The three lowest ¹P° levels of Be²⁺, with the repulsion screened at κ = 0.3

Two electrons move in continuous space around a fixed nucleus of charge 4. In atomic units,
H = p₁²/2 + p₂²/2 − 4/r₁ − 4/r₂ + exp(−0.3r₁₂)/r₁₂.
The ¹P° sector has L = 1, odd parity and symmetry in the positions of 1 and 2. Its continuum starts at E∞ = −8, the 1s energy of Be³⁺. Enclose its lowest levels E₁ ≤ E₂ ≤ E₃, relative to the binding energies Bₖ = E∞ − Eₖ, taking the bound on E₄ from a homotopy.

Bounds and the final ranges are rounded outwards (lower ends down, upper ends up), but Ritz values along the path to the nearest. Gaps, shortfalls and margins come from the printed numbers, unless stated otherwise.

The start. Dropping exp(−0.3r₁₂)/r₁₂ leaves the hydrogenic H(0), whose lowest ¹P° levels are at least −10.0000 (1s2p), −8.8889 (1s3p), −8.5000 (1s4p), −8.3200 (1s5p), −8.2223 (1s6p), −8.1633 (1s7p), −8.1250 (1s8p), −8.0988 (1s9p) and −8.0800 (1s10p).

The homotopy. H(t) = H(0) + t × exp(−0.3r₁₂)/r₁₂ increases with t, so a lower bound on a level holds for all later t. Each step picks a t at which level j is still under the known bound ρ on level j + 1, and bounds level j by Temple's inequality, Eⱼ ≥ ⟨H⟩ − σ²/(ρ − ⟨H⟩), for a function of 161 terms with variance σ². It starts from H(0)'s level 7 less a small allowance, and rounds each bound down:
t | known | ⟨H(t)⟩ | σ² | new
1 | E₇ ≥ −8.1251 | −8.14715 | 3.83e-6 | E₆ ≥ −8.1474
1 | E₆ ≥ −8.1474 | −8.19261 | 1.79e-4 | E₅ ≥ −8.1966
1 | E₅ ≥ −8.1966 | −8.26137 | 8.76e-4 | E₄ ≥ −8.2749
So the index falls from 7 to 4, and that level's Ritz value at t = 1 is −8.2748.

The lowest Ritz values along the path, in the homotopy's space of 161 terms:
t | E₁ | E₂ | E₃ | E₄ | E₅
0 | −10.0000 | −8.8889 | −8.5000 | −8.3200 | −8.2222
0.25 | −9.8117 | −8.8276 | −8.4749 | −8.3078 | −8.2154
0.5 | −9.6407 | −8.7716 | −8.4515 | −8.2962 | −8.2088
0.75 | −9.4863 | −8.7205 | −8.4298 | −8.2852 | −8.2025
1 | −9.3473 | −8.6740 | −8.4097 | −8.2748 | −8.1965

Temple and Lehmann. Take the bound on E₄ as ρ = −8.2749. No level lies between E₃ and ρ, so (H − E₃)(H + 8.2749) ≥ 0. Any ψ with ⟨H⟩ < −8.2749 and variance σ² then gives E₃ ≥ ⟨H⟩ − σ²/(−8.2749 − ⟨H⟩). Temple's bound uses the third Rayleigh–Ritz function, and Lehmann's the function that maximizes the right-hand side, among
ψ = [w₂P(Ω) + w₁P(Ω − 2)] exp(−4r₁ − 0.75r₂) + w₂P(Ω − 2) exp(−6r₁ − 6r₂) + (1 ↔ 2),
where wⱼ = xⱼ + iyⱼ, and each P(n) is any polynomial of degree n in r₁, r₂, r₁₂ (absent for n < 0). The table gives the Ritz upper bound, that function's variance, the two lower bounds, and the gap from Lehmann to Ritz.
Ω | terms | Ritz | σ² | Temple | Lehmann | gap/B₃ | seconds
1 | 4 | −0.65 | 23.0 | – | – | – | 0.04
2 | 12 | −8.403 | 0.0161 | −8.53 | −8.488 | 0.21 | 0.1
3 | 28 | −8.409 | 0.0190 | −8.56 | −8.429 | 0.049 | 0.2
4 | 55 | −8.40945 | 0.00724 | −8.464 | −8.40996 | 0.0012 | 0.4
5 | 96 | −8.40966 | 0.00146 | −8.421 | −8.40990 | 5.9e-4 | 1
6 | 154 | −8.40969 | 2.32e-4 | −8.4115 | −8.40982 | 3.2e-4 | 3
Up to Ω = 1 the Ritz value exceeds −8.2749, so no lower bound is given. Interval arithmetic certifies −8.40982 ≤ E₃ ≤ −8.40969, and the upper bound gives the scale B₃ ≈ 0.4097.

A certificate of 10 terms:
ψ = (1 − 0.31r₂ + 0.056r₁₂ − 0.22r₂² − 0.014r₁₂² + 0.049r₂³ + 0.00098r₁₂³) w₂ exp(−4r₁ − 0.75r₂) + (0.003r₁₂) w₁ exp(−4r₁ − 0.75r₂) + (1.5r₁ + 1.8r₁₂) w₂ exp(−6r₁ − 6r₂) + (1 ↔ 2)
has ⟨H⟩ ≈ −8.3811 and σ² ≈ 0.00526. Subtracting 0.00526/0.1062 gives E₃ ≥ −8.431, which is 0.052 B₃ short of the upper bound. Refitting without each term in turn, with unrounded coefficients, multiplies the shortfall by 1.4, 1.0, 1.1, 1.2, 1.1, 2.7, 1.1, 1.0, 1.1, 1.2.

Uncertified moments of three trial functions for E₃, where a cusp is the mean logarithmic slope of ψ at contact:
function | Ritz, Ω = 2 | Lehmann, Ω = 2 | Ritz, Ω = 6
⟨r₁⟩ = ⟨r₂⟩ | 4.071 | 4.136 | 3.633
⟨r₁₂⟩ | 7.776 | 7.905 | 6.903
⟨1/r₁₂⟩ | 0.1805 | 0.1533 | 0.2122
cusp in r₁ (Kato's value: −4) | −3.999 | −3.999 | −4.000

Level 2. The lower bound on E₃, rounded down, now serves as ρ = −8.41, with
ψ = [w₂P(Ω) + w₁P(Ω − 2)] exp(−4r₁ − 1.7r₂) + w₂P(Ω − 2) exp(−6r₁ − 6r₂) + (1 ↔ 2).
Ω | terms | Ritz | σ² | Temple | Lehmann | gap/B₂ | seconds
1 | 4 | −8.12 | 1.78 | – | – | – | 0.03
2 | 12 | −8.608 | 0.388 | −10.6 | −9.07 | 0.69 | 0.1
3 | 28 | −8.665 | 0.0852 | −9.00 | −8.694 | 0.043 | 0.2
4 | 55 | −8.6732 | 0.01255 | −8.721 | −8.6756 | 0.0036 | 0.5
5 | 96 | −8.67396 | 0.00129 | −8.6789 | −8.67416 | 3.0e-4 | 1
6 | 154 | −8.674022 | 9.01e-5 | −8.67437 | −8.674036 | 2.1e-5 | 3
Up to Ω = 1 the Ritz value exceeds −8.41, so no lower bound is given. At Ω = 2, by the unrounded values, Lehmann gives up about 0.014 in ⟨H⟩ to cut σ² from 0.388 to 0.0865. So −8.674036 ≤ E₂ ≤ −8.674022, and the upper bound gives the scale B₂ ≈ 0.6740.

A certificate of 9 terms:
ψ = (1 + 0.17r₁₂ + 0.21r₂² − 0.36r₁r₂ + 0.35r₁r₁₂ − 0.041r₁₂² − 0.28r₂³ + 0.17r₁r₂² − 0.17r₁r₂r₁₂) w₂ exp(−4r₁ − 1.7r₂) + (1 ↔ 2)
has ⟨H⟩ ≈ −8.6503 and σ² ≈ 0.0222. Subtracting 0.0222/0.2403 gives E₂ ≥ −8.743, which is 0.10 B₂ short of the upper bound. Refitted without each term in turn, the shortfall grows by factors of 6.1, 1.6, 1.4, 1.7, 1.7, 1.4, 11, 1.4, 1.4.

Where the slack in E₂ is. By quadrature, each range of the larger distance holds these shares of the Ritz function's probability and variance:
max(r₁, r₂) | probability at Ω = 5 | σ² at Ω = 2 | σ² at Ω = 5
below 0.1 | < 0.1% | 3.3% | 24.0%
0.1 to 0.7 | 2.0% | 70.2% | 45.1%
0.7 to 4 | 48.8% | 23.0% | 21.4%
4 to 10 | 49.2% | 3.5% | 9.3%
above 10 | < 0.1% | < 0.1% | 0.2%

Level 1. The lower bound on E₂, rounded down, now serves as ρ = −8.675, with
ψ = [w₂P(Ω) + w₁P(Ω − 2)] exp(−4r₁ − 2.5r₂) + w₂P(Ω − 2) exp(−6r₁ − 6r₂) + (1 ↔ 2).
Ω | terms | Ritz | σ² | Temple | Lehmann | gap/B₁ | seconds
0 | 1 | −8.82 | 2.62 | −27 | −27 | 13 | 0.02
1 | 4 | −9.27 | 0.434 | −10.00 | −9.65 | 0.28 | 0.03
2 | 12 | −9.340 | 0.0926 | −9.48 | −9.360 | 0.015 | 0.1
3 | 28 | −9.3468 | 0.0118 | −9.365 | −9.3487 | 0.0014 | 0.2
4 | 55 | −9.34729 | 8.70e-4 | −9.3486 | −9.34748 | 1.4e-4 | 0.5
5 | 96 | −9.347321 | 6.19e-5 | −9.347414 | −9.347342 | 1.6e-5 | 1
6 | 154 | −9.34732269 | 3.95e-6 | −9.3473286 | −9.3473248 | 1.6e-6 | 3
At Ω = 2, by the unrounded values, Lehmann gives up about 0.0087 in ⟨H⟩ to cut σ² from 0.0926 to 0.0179. So −9.3473248 ≤ E₁ ≤ −9.34732269, and the upper bound gives the scale B₁ ≈ 1.347.

A certificate of 8 terms:
ψ = (1 + 1.3r₂ + 0.44r₁₂ − 0.36r₁r₂ + 0.36r₁r₁₂ − 0.11r₁₂² + 0.59r₂³) w₂ exp(−4r₁ − 2.5r₂) + (0.16) w₂ exp(−6r₁ − 6r₂) + (1 ↔ 2)
has ⟨H⟩ ≈ −9.3454 and σ² ≈ 0.0103. Subtracting 0.0103/0.6704 gives E₁ ≥ −9.361, which is 0.010 B₁ short of the upper bound. Refitted without each term in turn, the shortfall grows by factors of 17, 7.9, 4.3, 2.2, 2.3, 2.0, 13, 1.2.

What mattered for E₁. With the space at Ω = 5 restricted in one way at a time, the unrounded bounds lie this far from the unrounded Ritz value at Ω = 6, in units of B₁:
restriction | terms | Ritz above | Lehmann below
full space | 96 | 7.4e-7 | 1.4e-5
without exp(−6r₁ − 6r₂) | 76 | 3.6e-6 | 8.9e-5
no r₁₂ in P | 41 | 0.0033 | 0.043
even powers of r₁₂ in P | 60 | 4.3e-4 | 0.030
P linear in r₁₂ | 68 | 8.4e-5 | 0.0069
P quadratic in r₁₂ | 84 | 3.7e-6 | 4.6e-4
only the factor w₂ | 76 | 1.3e-6 | 1.7e-5

What the starting level buys:
start at t = 0 | steps in t | E₄ ≥ | margin over E₃'s upper bound, in B₃
E₄ ≥ −8.32 | none | −8.32 | 0.22
E₅ ≥ −8.2223 | 1 | −8.275 | 0.33
E₆ ≥ −8.1633 | 1, 1 | −8.275 | 0.33
E₇ ≥ −8.1251 | 1, 1, 1 | −8.2749 | 0.33
E₈ ≥ −8.0988 | 1, 1, 1, 1 | −8.2749 | 0.33
E₉ ≥ −8.08 | 1, 1, 1, 1, 1 | −8.2749 | 0.33

What follows. One unit of energy is about 27.211 eV, and the approximate values come from the lower ends. The last 2 columns show how far each lower bound falls short of the best upper one, divided by that level's scale.
k | Bₖ | ≈ Bₖ in eV | H(0) | Lehmann
1 | 1.34732269 to 1.34732480 | 36.7 | 0.48 | 1.6e-6
2 | 0.674022 to 0.674036 | 18.3 | 0.32 | 2.1e-5
3 | 0.40969 to 0.40982 | 11.1 | 0.22 | 3.2e-4
The fourth ¹P° level is bound by at most 0.28.